Ternary alloy on the NbO net: how to share the energy among clusters

The infinite NbO net consists of the integer points (x, y, z) with one or two odd coordinates, with metric R² = x² + y² + z². Each site holds an atom X, Y or Z. An X or Y has the energy −μ, and a pair of them has V, labelled by its symmetry class and species. Z has no energy.

class | R² | example | pairs per site
1 | 1 | (1,0,0) to (1,1,0) | 2
2 | 2 | (1,0,0) to (0,1,0) | 4

Bound the ground-state energy per site, E₀, for (V₁_XX, V₁_YY, V₁_XY, V₂_XX, V₂_YY, V₂_XY, μ_X, μ_Y) = (6, 1, 6, 6, 1, −2, 4, 13), (3, 2, 3, 1, 1, −2, 5, 3) and (8, −8, −4, 3, 4, 3, 21, 4).

With θ and P the fractions of sites and of ordered pairs that hold those species, the energy per site is E = 2V₁_XX P₁_XX + 2V₁_YY P₁_YY + 4V₁_XY P₁_XY + 4V₂_XX P₂_XX + 4V₂_YY P₂_YY + 8V₂_XY P₂_XY − μ_X θ_X − μ_Y θ_Y. If a cluster's energy ε averages to E over its symmetry images, then E₀ ≥ min ε. Equal shares divide each coefficient by the number of such terms in the cluster. Optimized shares, from a linear program, move weight between terms that are congruent under the lattice's symmetries. Consistent marginals also allow differences of congruent products that are not in H, which average to zero too. Every bound is checked exactly on all states. The clusters need not be nested, and a site's letter also stands for its value.

sites | cluster | terms in θ_X, θ_Y, P₁_XX, P₁_YY, P₁_XY, P₂_XX, P₂_YY, P₂_XY | states up to symmetry
3 | a (1,0,0), b (0,1,0), c (1,1,0) | 3, 3, 2, 2, 4, 1, 1, 2 | 18
6 | a (1,0,0), b (0,1,0), c (1,1,0), d (0,0,1), e (1,0,1), f (0,1,1) | 6, 6, 6, 6, 12, 6, 6, 12 | 92
8 | a (1,0,−1), b (1,−1,0), c (1,0,0), d (0,1,0), e (1,1,0), f (2,1,0), g (1,2,0), k (1,0,1) | 8, 8, 7, 7, 14, 8, 8, 16 | 1485

The 3-site cluster can be checked by hand. The table below lists its states up to symmetry, with their sums of the terms in θ_X, θ_Y, P₁_XX, P₁_YY, P₁_XY, P₂_XX, P₂_YY, P₂_XY, and their energies.
For (6, 1, 6, 6, 1, −2, 4, 13), equal shares for (θ_X, θ_Y, P₁_XX, P₁_YY, P₁_XY, P₂_XX, P₂_YY, P₂_XY) are (−4/3, −13/3, 6, 1, 6, 24, 4, −8), which gives ε₁ ≥ −41/3. Adding −(112/15)cˣ + (56/15)(aˣ + bˣ) − (34/15)cʸ + (17/15)(aʸ + bʸ) (aˣ is 1 if a holds X, and otherwise 0), which averages to 0, gives ε₁′ ≥ −44/5.
For (3, 2, 3, 1, 1, −2, 5, 3), equal shares are (−5/3, −1, 3, 2, 3, 4, 4, −8), which gives ε₂ ≥ −32/3. Adding −(13/3)cˣ + (13/6)(aˣ + bˣ) − 4cʸ + 2(aʸ + bʸ), which averages to 0, gives ε₂′ ≥ −13/2.
For (8, −8, −4, 3, 4, 3, 21, 4), equal shares are (−7, −4/3, 8, −8, −4, 12, 16, 12), which gives ε₃ ≥ −37/3. Adding 6cˣ − 3(aˣ + bˣ) + (10/3)cʸ − (5/3)(aʸ + bʸ) + 2(aˣcʸ + bˣcʸ) − 2(aʸcˣ + bʸcˣ), which averages to 0, gives ε₃′ ≥ −10.

abc | sums of its terms | 3ε₁ | 5ε₁′ | 3ε₂ | 2ε₂′ | 3ε₃ | ε₃′
ZZZ | 0, 0, 0, 0, 0, 0, 0, 0 | 0 | 0 | 0 | 0 | 0 | 0
ZZX | 1, 0, 0, 0, 0, 0, 0, 0 | −4 | −44 | −5 | −12 | −21 | −1
ZZY | 0, 1, 0, 0, 0, 0, 0, 0 | −13 | −33 | −3 | −10 | −4 | 2
ZXZ | 1, 0, 0, 0, 0, 0, 0, 0 | −4 | 12 | −5 | 1 | −21 | −10
ZXX | 2, 0, 1, 0, 0, 0, 0, 0 | 10 | −2 | −1 | −5 | −18 | −3
ZXY | 1, 1, 0, 0, 1, 0, 0, 0 | 1 | 9 | 1 | −3 | −37 | −10
ZYZ | 0, 1, 0, 0, 0, 0, 0, 0 | −13 | −16 | −3 | 2 | −4 | −3
ZYX | 1, 1, 0, 0, 1, 0, 0, 0 | 1 | −30 | 1 | −4 | −37 | −10
ZYY | 0, 2, 0, 1, 0, 0, 0, 0 | −23 | −44 | 0 | −4 | −32 | −9
XXZ | 2, 0, 0, 0, 0, 1, 0, 0 | 64 | 144 | 2 | 10 | −6 | −8
XXX | 3, 0, 2, 0, 0, 1, 0, 0 | 96 | 160 | 15 | 10 | 21 | 7
XXY | 2, 1, 0, 0, 2, 1, 0, 0 | 87 | 171 | 17 | 12 | −34 | −10
XYZ | 1, 1, 0, 0, 0, 0, 0, 1 | −41 | −44 | −32 | −13 | 11 | −1
XYX | 2, 1, 1, 0, 1, 0, 0, 1 | −9 | −28 | −19 | −13 | 2 | 0
XYY | 1, 2, 0, 1, 1, 0, 0, 1 | −33 | −42 | −20 | −13 | −29 | −9
YYZ | 0, 2, 0, 0, 0, 0, 1, 0 | −14 | −12 | 6 | 12 | 40 | 10
YYX | 1, 2, 0, 0, 2, 0, 1, 0 | 18 | 4 | 19 | 12 | −5 | −3
YYY | 0, 3, 0, 2, 0, 0, 1, 0 | −21 | −35 | 15 | 10 | −12 | −4

For (6, 1, 6, 6, 1, −2, 4, 13), take species X at (1,0,1); species Z at (1,0,0), (0,0,1); otherwise species Y, with periods (2,0,0), (0,2,0), (0,0,2) (6-site cell). Its moments (θ_X, θ_Y, P₁_XX, P₁_YY, P₁_XY, P₂_XX, P₂_YY, P₂_XY) are (1/6, 1/2, 0, 1/3, 0, 0, 1/6, 1/6), so E₀ ≤ −17/2. The table gives a lowest state of each cluster under equal shares, and its lower bounds. Gaps, in brackets, are relative to the ordering energy (a uniformly random configuration’s energy minus this one’s), −1/9 + 17/2 = 151/18. Consistent marginals gain nothing over optimized shares on these clusters. An entry “same” repeats the bound to its left.

sites | lowest state | equal | optimized
3 | XYZ | −41/3 (62%) | −44/5 (3.6%)
6 | ZZXYYY | −17/2 | same
8 | XYZYYYXX | −82/7 (38%) | −44/5 (3.6%)

So E₀ = −17/2. On 3 sites equal shares pick XYZ, which, averaged over the cluster's symmetries, gives ⟨aˣ⟩ = 1/2 but ⟨cˣ⟩ = 0, although these are congruent.

For (3, 2, 3, 1, 1, −2, 5, 3), take species Y at (0,0,1); species X at (1,0,0), (0,1,0); otherwise species Z, with periods (2,0,0), (0,2,0), (0,0,2) (6-site cell). Its moments are (1/3, 1/6, 0, 0, 0, 1/6, 0, 1/6), so E₀ ≤ −25/6. Gaps, in brackets, are relative to the ordering energy, −10/9 + 25/6 = 55/18. Consistent marginals gain nothing over optimized shares on these clusters.

sites | lowest state | equal | optimized
3 | XYZ | −32/3 (213%) | −13/2 (76%)
6 | ZZXZXY | −25/6 | same
8 | XYZYYYXX | −59/8 (105%) | −13/2 (76%)

So E₀ = −25/6.

For (8, −8, −4, 3, 4, 3, 21, 4), take species Y at (0,0,1), (1,0,1); species X at (1,0,0), (0,1,1); otherwise species Z, with periods (2,0,0), (0,2,0), (0,0,2) (6-site cell). Its moments are (1/3, 1/3, 0, 1/6, 1/6, 0, 0, 1/6), so E₀ ≤ −29/3. Gaps, in brackets, are relative to the ordering energy, −13/3 + 29/3 = 16/3. Consistent marginals gain nothing over optimized shares on these clusters.

sites | lowest state | equal | optimized
3 | ZXY | −37/3 (50%) | −10 (6.3%)
6 | ZXZYXY | −29/3 | same
8 | XXYXYXXX | −389/28 (79%) | −10 (6.3%)

So E₀ = −29/3. On 3 sites equal shares pick ZXY, which gives ⟨aʸ⟩ = 0 but ⟨cʸ⟩ = 1.

The linear programs for the two largest clusters took 0.05 s on 6 sites and 0.7 s on 8 sites.